Dicke model of 20 qubits with a diamagnetic term and a direct dipole coupling

N = 20 qubits with Pauli matrices X, Y, Z couple to an untruncated mode through q = a + a† and y = ΣXᵢ/√N. In units of a's quantum,
H = a†a + ΣZᵢ + 0.1q² + 0.5qy − 0.1y².
Enclose the ground energy E over all spin sectors, and ⟨q²⟩.

Bounds and percentage ranges are rounded outwards (lower ends down, upper ends up), and product states' energies are rounded up. Gaps and percentage errors come from the printed numbers.

With |A|² = A†A, a†a = |a − a†|²/4 + q²/4 − 1/2, so the commuting coordinates x = (q, y) have the potential xᵀKx/4, with K = [1.4, 1; 1, −0.4]. The qubits' splitting is Δ = 2. If their total spin were an oscillator (Holstein–Primakoff), the squared frequencies would be the eigenvalues of diag(1, 2)(K + diag(0, 2)), so z² − 4.6z + 2.48 = 0 and z ≈ 0.624, 3.98. The unrounded roots estimate E as (Σ√z − 3)/2 − 20 ≈ −20.1080945. A product state with ⟨X⟩ = 0, and each mode in its best Gaussian state, gives E ≤ −20.00839. Ritz's method on 1701 permutation-symmetric states about it gives E ≤ −20.10536, a gain of C ≈ 0.0970.

From below, subtract |A|²/4 for one operator A on each mode and each qubit, as if the ground state were a Gaussian in x.
For a: A = (a − a†) + 1.07q + 0.36y. Its commutator leaves (1.07 − 1)/2 = 0.035.
For a qubit: A = −icY + 1.43(X − y/√20) + (0.5q + 1.23y)/√20. Its own X has the weight 1.43 + (1.23 − 1.43)/20 = 1.42, so c = 2/1.42 ≈ 1.4084507 makes the commutator supply Z. In the sum over the group, Σ(X − y/√N)² = N − y² and its cross terms cancel, so the group costs 20(c² + 1.43²)/4 ≤ 20.14317.
Let W's rows be the linear forms in x that end each A. What is left of K is
K + diag(0, 1.43²) − WᵀW = [0.0051, −0.0002; −0.0002, 0.0024].
That is positive semidefinite, with the nonzero pivots 0.0051, 0.0024, so E ≥ 0.035 − 20.14317 = −20.10817.

With more digits, and with parts of W left out:
restriction | lower bound | gap/C | time
no x in the mode's A (adiabatic) | −20.606 | 5.2 | 10 ms
W diagonal | −20.624 | 5.3 | 10 ms
no q in the qubits' A | −20.238 | 1.4 | 10 ms
no y in the mode's A | −20.162 | 0.58 | 10 ms
no restriction | −20.10586 | 0.0052 | 10 ms
The oscillator estimate is too low by 2.3% to 2.9% of C.

Re-optimized squares give H + 0.01q² ≥ −20.09518 and H − 0.01q² ≥ −20.1168. Subtracting E ≤ −20.10536 and dividing shows 1.018 ≤ ⟨q²⟩ ≤ 1.144 in the ground state, where a's vacuum has 1.

With one thing changed, and C taken afresh in each row:
change | product state's ⟨X⟩ | its energy | oscillator estimate | E | gap/C
mode–qubit couplings × 0.25 | 0 | −20.0083920 | −20.0189761 | [−20.0185790, −20.0185741] | 4.8e-4
× 0.5 | 0 | −20.008392 | −20.034566 | [−20.033969, −20.033942] | 0.0011
× 0.75 | 0 | −20.00839 | −20.06270 | [−20.06163, −20.06150] | 0.0024
× 1.5 | 0 | −20.008 | unstable | [−20.328, −20.307] | 0.070
× 2 | 0.786 | −22.372 | unstable | [−22.716, −22.462] | 2.8
each N × 4 | 0 | −80.00839 | −80.10809 | [−80.10752, −80.10738] | 0.0014
each N × 20 | 0 | −400.008392 | −400.108095 | [−400.107984, −400.107949] | 3.5e-4